Slicing a valley into transverse oscillators

(a) A particle in two dimensions has H = −∇² + V with V = x⁴ + (x²/2 + 1/2)²(y − x/4)² (ħ²/2m = 1). E₀ is its lowest energy. Bound E₀ from below by solving for y at fixed x, and from above by a trial state.
(b) As in (a), with V = x⁴ + (2x² + 1/2)²(y − x/4)².
(c) As in (a), with V = x⁴ + (4x² + 1/2)²(y − x/4)².

Bounds are rounded outwards (lower ones down, upper ones up). Gaps and percentages come from the rounded numbers as printed.

(a) At fixed x the y oscillator has energy at least x²/2 + 1/2. So E₀ is at least the lowest level of a particle on the line, for which now V = x⁴ + x²/2 + 1/2. Its ground state is even, so work on x > 0. For real W(x), integrating ‖ψ′ + Wψ‖² by parts gives H = A†A + U, with A = d/dx + W and U = V + W′ − W² (W(0) = 0 leaves no boundary term). As A†A ≥ 0, E₀ ≥ inf U, and a number lies under U if the difference can be written with no negative term.

With W = ax, U = x⁴ + (1/2 − a²)x² + a + 1/2, and inf U is largest near a = 1.17. For W = 5x/4,
  W′ = 5/4 and W² = 25x²/16
  U = x⁴ − 17x²/16 + 7/4
  U − 29/20 = x⁴ − 17x²/16 + 3/10 = (x² − 17/32)² + 91/5120 ≥ 0
so E₀ ≥ 29/20 = 1.45.

With W = bx² + ax, U = (1 − b²)x⁴ − 2abx³ + (1/2 − a²)x² + 2bx + a + 1/2, and inf U is largest near a = 1.13 and b = 0.304. For W = x²/4 + 9x/8,
  W′ = x/2 + 9/8 and W² = x⁴/16 + 9x³/16 + 81x²/64
  U = 15x⁴/16 − 9x³/16 − 49x²/64 + x/2 + 13/8
  U − 13/8 = 15x⁴/16 − 9x³/16 − 49x²/64 + x/2 = x(x − 3/4)²(15x/16 + 25/32) + (31/512)x(x − 1)² + x³/512 ≥ 0
so E₀ ≥ 13/8 = 1.625.

Upper bound, in the plane. Under ψ², let x and y − κx/4 be independent Gaussians with variances α and β, and means 0. The Gaussian has ⟨H⟩ = 1/(4α) + 1/(4β) + κ²/(64β) + 3α² + β(3α²/4 + α/2 + 1/4) + (1 − κ)²(15α³/64 + 3α²/32 + α/64), and α = 1/3, β = 2/3 and κ = 1/2 give E₀ ≤ 3/4 + 3/8 + 3/512 + 1/3 + 1/3 + 7/1152 = 8311/4608 < 1.804.

So 1.625 ≤ E₀ ≤ 1.804, a gap of 10% of the zero-point energy. Numerically (uncertified) E₀ ≈ 1.7646. On the same scale the lower bounds 1.450 and 1.625 miss it by 18% and 7.9%, and the upper by 2.2%. The problem on the line has its level near 1.7333, so slicing causes 22% of the best lower bound's miss.

(b) At fixed x the y oscillator has energy at least 2x² + 1/2. So E₀ is at least the lowest level of a particle on the line, for which now V = x⁴ + 2x² + 1/2.

With W = ax, U = x⁴ + (2 − a²)x² + a + 1/2, and inf U is largest near a = 1.62. For W = 3x/2,
  W′ = 3/2 and W² = 9x²/4
  U = x⁴ − x²/4 + 2
  U − 127/64 = x⁴ − x²/4 + 1/64 = (x² − 1/8)² ≥ 0
so E₀ ≥ 127/64 > 1.98.

With W = bx² + ax, U = (1 − b²)x⁴ − 2abx³ + (2 − a²)x² + 2bx + a + 1/2, and inf U is largest near a = 1.61 and b = 0.213. For W = x²/5 + 8x/5,
  W′ = 2x/5 + 8/5 and W² = x⁴/25 + 16x³/25 + 64x²/25
  U = 24x⁴/25 − 16x³/25 − 14x²/25 + 2x/5 + 21/10
  U − 21/10 = 24x⁴/25 − 16x³/25 − 14x²/25 + 2x/5 = x(x − 2/3)²(24x/25 + 71/150) + (1/6)x(x − 16/15)² ≥ 0
so E₀ ≥ 21/10 = 2.1.

Upper bound, in the plane. The Gaussian has ⟨H⟩ = 1/(4α) + 1/(4β) + κ²/(64β) + 3α² + β(12α² + 2α + 1/4) + (1 − κ)²(15α³/4 + 3α²/8 + α/64), and α = 1/4, β = 3/8 and κ = 5/8 give E₀ ≤ 1 + 2/3 + 25/1536 + 3/16 + 9/16 + 99/8192 = 60089/24576 < 2.45.

So 2.10 ≤ E₀ ≤ 2.45, a gap of 15% of the zero-point energy. Numerically (uncertified) E₀ ≈ 2.309. On the same scale the lower bounds 1.98 and 2.10 miss it by 14% and 9.1%, and the upper by 6.1%. The problem on the line has its level near 2.178, so slicing causes 63% of the best lower bound's miss.

(c) At fixed x the y oscillator has energy at least 4x² + 1/2. So E₀ is at least the lowest level of a particle on the line, for which now V = x⁴ + 4x² + 1/2.

With W = ax, U = x⁴ + (4 − a²)x² + a + 1/2, and inf U is largest near a = 2.12. For W = 11x/5,
  W′ = 11/5 and W² = 121x²/25
  U = x⁴ − 21x²/25 + 27/10
  U − 63/25 = x⁴ − 21x²/25 + 9/50 = (x² − 21/50)² + 9/2500 ≥ 0
so E₀ ≥ 63/25 = 2.52.

With W = bx² + ax, U = (1 − b²)x⁴ − 2abx³ + (4 − a²)x² + 2bx + a + 1/2, and inf U is largest near a = 2.11 and b = 0.152. For W = x²/8 + 17x/8,
  W′ = x/4 + 17/8 and W² = x⁴/64 + 17x³/32 + 289x²/64
  U = 63x⁴/64 − 17x³/32 − 33x²/64 + x/4 + 21/8
  U − 70/27 = (x − 2/3)²(63x²/64 + 25x/32 + 7/96) + x²/64 ≥ 0
so E₀ ≥ 70/27 > 2.59.

Upper bound, in the plane. The Gaussian has ⟨H⟩ = 1/(4α) + 1/(4β) + κ²/(64β) + 3α² + β(48α² + 4α + 1/4) + (1 − κ)²(15α³ + 3α²/4 + α/64), and α = 1/6, β = 1/3 and κ = 2/3 give E₀ ≤ 3/2 + 3/4 + 1/48 + 1/12 + 3/4 + 107/10368 = 32291/10368 < 3.12.

So 2.59 ≤ E₀ ≤ 3.12, a gap of 18% of the zero-point energy. Numerically (uncertified) E₀ ≈ 2.890. On the same scale the lower bounds 2.52 and 2.59 miss it by 13% and 10%, and the upper by 8.0%. The problem on the line has its level near 2.659, so slicing causes 77% of the best lower bound's miss.